Frustration among eleven commuting Pauli strings on six qubits

Each site has a spin ½ with Pauli matrices X, Y, Z, and a string is a product of these. Using the relations among its commuting terms, find the lowest eigenvalue E₀ of
  (a) H = Z₁Z₂ − Z₁Z₃Z₆ − Z₂Z₃Z₆ + Z₂Z₄Z₅ + X₃Z₄X₆ + Y₁X₂Y₃Y₄ + X₁X₂X₃Y₅ − X₁Y₂X₅X₆ − Z₁Y₃Z₄Y₆ − Z₂Y₃Z₄Y₆ − Z₂X₄X₅Z₆
  (b) H = −2X₁X₂ − 5X₁X₃X₆ − 2X₁X₄X₅ − 5X₂X₃X₆ + 3X₃Z₄Z₅ − 5Y₃X₅Y₆ + 3Y₄Y₅X₆ + 4Y₁Z₂Z₃Y₅ − 2X₁X₃Y₄Y₅ − 5X₁Y₃X₄Y₆ − 3X₂X₃Y₄Y₅
  (c) H = −3X₁Z₂ + 5X₁Z₃X₆ + 4Z₂Z₃X₆ − 5Z₂Y₄X₅ − 4Y₁Y₂Y₃X₄ + 2Y₁X₂X₃Y₅ − 5Y₁Y₂Z₅Z₆ − 2X₁X₃X₅Z₆ − 3X₁Z₄Z₅X₆ − 4Z₂Z₃X₄Y₅ + 4Z₂Y₃Y₄Y₆
  (d) H = 5Z₁Z₂ + 4Z₁Z₃X₆ − 4Z₁Y₄Z₅ − 3Z₂Z₃X₆ − 2Z₂Y₄Z₅ − 4X₃Y₄Z₆ − 2Y₃Z₅Y₆ − 4Y₁Y₂Y₃X₄ − 2X₁X₂X₅Z₆ − 3Z₂X₃Z₅Z₆ − 3Z₃Y₄Z₅X₆

(a) Give each string the sign that H favours: g₁ = −Z₁Z₂, g₂ = Z₁Z₃Z₆, g₃ = Z₂Z₃Z₆, g₄ = −Z₂Z₄Z₅, g₅ = −X₃Z₄X₆, g₆ = −Y₁X₂Y₃Y₄, g₇ = −X₁X₂X₃Y₅, g₈ = X₁Y₂X₅X₆, g₉ = Z₁Y₃Z₄Y₆, g₁₀ = Z₂Y₃Z₄Y₆, g₁₁ = Z₂X₄X₅Z₆. With the projectors uₖ = (1 − gₖ)/2,
  H = −11 + 2u₁ + 2u₂ + 2u₃ + 2u₄ + 2u₅ + 2u₆ + 2u₇ + 2u₈ + 2u₉ + 2u₁₀ + 2u₁₁.

Where a product is −1, at least one factor is −1. Among the frustrated products are
  g₁g₂g₃ = (−Z₂Z₃Z₆)(Z₂Z₃Z₆) = −1, so u₁ + u₂ + u₃ ≥ 1
  g₄g₅g₇g₈ = (Z₂X₃Z₅X₆)(−X₁X₂X₃Y₅)(X₁Y₂X₅X₆) = (−X₁Y₂X₅X₆)(X₁Y₂X₅X₆) = −1, so u₄ + u₅ + u₇ + u₈ ≥ 1
With weights 2 and 2 they add up to 2u₁ + 2u₂ + 2u₃ + 2u₄ + 2u₅ + 2u₇ + 2u₈ ≥ 4. No coefficient exceeds H's, so E₀ ≥ −11 + 4 = −7.

The strings g₁, g₂, g₄, g₅, g₆ and g₇ are independent, so some state has g₁ = g₇ = −1, g₂ = g₄ = g₅ = g₆ = 1. In it
  g₃ = −g₁g₂ = 1
  g₈ = −g₄g₅g₇ = 1
  g₉ = g₂g₅ = 1
  g₁₀ = −g₁g₂g₅ = 1
  g₁₁ = −g₂g₄g₆g₇ = 1
It pays for g₁ and g₇, and has energy −11 + 2 + 2 = −7. The bounds meet, so E₀ = −7.

(b) Let g₁ = X₁X₂, g₂ = X₁X₃X₆, g₃ = X₁X₄X₅, g₄ = X₂X₃X₆, g₅ = −X₃Z₄Z₅, g₆ = Y₃X₅Y₆, g₇ = −Y₄Y₅X₆, g₈ = −Y₁Z₂Z₃Y₅, g₉ = X₁X₃Y₄Y₅, g₁₀ = X₁Y₃X₄Y₆, g₁₁ = X₂X₃Y₄Y₅. Then
  H = −39 + 4u₁ + 10u₂ + 4u₃ + 10u₄ + 6u₅ + 10u₆ + 6u₇ + 8u₈ + 4u₉ + 10u₁₀ + 6u₁₁.

Among the frustrated products are
  g₂g₇g₉ = (−X₁X₃Y₄Y₅)(X₁X₃Y₄Y₅) = −1, so u₂ + u₇ + u₉ ≥ 1
  g₄g₇g₁₁ = (−X₂X₃Y₄Y₅)(X₂X₃Y₄Y₅) = −1, so u₄ + u₇ + u₁₁ ≥ 1
With weights 4 and 2 they add up to 4u₂ + 2u₄ + 6u₇ + 4u₉ + 2u₁₁ ≥ 6, so E₀ ≥ −39 + 6 = −33.

The strings g₁, g₂, g₃, g₅, g₆ and g₈ are independent, so some state has g₁ = g₂ = g₃ = g₅ = g₆ = g₈ = 1. In it
  g₄ = g₁g₂ = 1
  g₇ = −g₂g₃g₅ = −1
  g₉ = g₃g₅ = 1
  g₁₀ = g₃g₆ = 1
  g₁₁ = g₁g₃g₅ = 1
It pays for g₇, and has energy −39 + 6 = −33. The bounds meet, so E₀ = −33.

(c) Let g₁ = X₁Z₂, g₂ = −X₁Z₃X₆, g₃ = −Z₂Z₃X₆, g₄ = Z₂Y₄X₅, g₅ = Y₁Y₂Y₃X₄, g₆ = −Y₁X₂X₃Y₅, g₇ = Y₁Y₂Z₅Z₆, g₈ = X₁X₃X₅Z₆, g₉ = X₁Z₄Z₅X₆, g₁₀ = Z₂Z₃X₄Y₅, g₁₁ = −Z₂Y₃Y₄Y₆. Then
  H = −41 + 6u₁ + 10u₂ + 8u₃ + 10u₄ + 8u₅ + 4u₆ + 10u₇ + 4u₈ + 6u₉ + 8u₁₀ + 8u₁₁.

Among the frustrated products are
  g₂g₄g₉g₁₀ = (−X₁Z₂Z₃Y₄X₅X₆)(X₁Z₄Z₅X₆)(Z₂Z₃X₄Y₅) = (−Z₂Z₃X₄Y₅)(Z₂Z₃X₄Y₅) = −1, so u₂ + u₄ + u₉ + u₁₀ ≥ 1
  g₈g₉g₁₀g₁₁ = (X₃Z₄Y₅Y₆)(Z₂Z₃X₄Y₅)(−Z₂Y₃Y₄Y₆) = (Z₂Y₃Y₄Y₆)(−Z₂Y₃Y₄Y₆) = −1, so u₈ + u₉ + u₁₀ + u₁₁ ≥ 1
With weights 2 and 4 they add up to 2u₂ + 2u₄ + 4u₈ + 6u₉ + 6u₁₀ + 4u₁₁ ≥ 6, so E₀ ≥ −41 + 6 = −35.

The strings g₁, g₂, g₄, g₅, g₆ and g₇ are independent, so some state has g₁ = g₂ = g₄ = g₅ = g₆ = g₇ = 1. In it
  g₃ = g₁g₂ = 1
  g₈ = g₁g₆g₇ = 1
  g₉ = −g₂g₄g₅g₆ = −1
  g₁₀ = g₅g₆ = 1
  g₁₁ = g₁g₂g₄g₆g₇ = 1
It pays for g₉, and has energy −41 + 6 = −35. The bounds meet, so E₀ = −35.

(d) Let g₁ = −Z₁Z₂, g₂ = −Z₁Z₃X₆, g₃ = Z₁Y₄Z₅, g₄ = Z₂Z₃X₆, g₅ = Z₂Y₄Z₅, g₆ = X₃Y₄Z₆, g₇ = Y₃Z₅Y₆, g₈ = Y₁Y₂Y₃X₄, g₉ = X₁X₂X₅Z₆, g₁₀ = Z₂X₃Z₅Z₆, g₁₁ = Z₃Y₄Z₅X₆. Then
  H = −36 + 10u₁ + 8u₂ + 8u₃ + 6u₄ + 4u₅ + 8u₆ + 4u₇ + 8u₈ + 4u₉ + 6u₁₀ + 6u₁₁.

Among the frustrated products are
  g₁g₃g₅ = (−Z₂Y₄Z₅)(Z₂Y₄Z₅) = −1, so u₁ + u₃ + u₅ ≥ 1
  g₂g₃g₁₁ = (−Z₃Y₄Z₅X₆)(Z₃Y₄Z₅X₆) = −1, so u₂ + u₃ + u₁₁ ≥ 1
With weights 2 and 6 they add up to 2u₁ + 6u₂ + 8u₃ + 2u₅ + 6u₁₁ ≥ 8, so E₀ ≥ −36 + 8 = −28.

The strings g₁, g₂, g₃, g₆, g₈ and g₉ are independent, so some state has g₁ = g₂ = g₆ = g₈ = g₉ = 1, g₃ = −1. In it
  g₄ = g₁g₂ = 1
  g₅ = −g₁g₃ = 1
  g₇ = −g₂g₃g₆ = 1
  g₁₀ = −g₁g₃g₆ = 1
  g₁₁ = −g₂g₃ = 1
It pays for g₃, and has energy −36 + 8 = −28. The bounds meet, so E₀ = −28.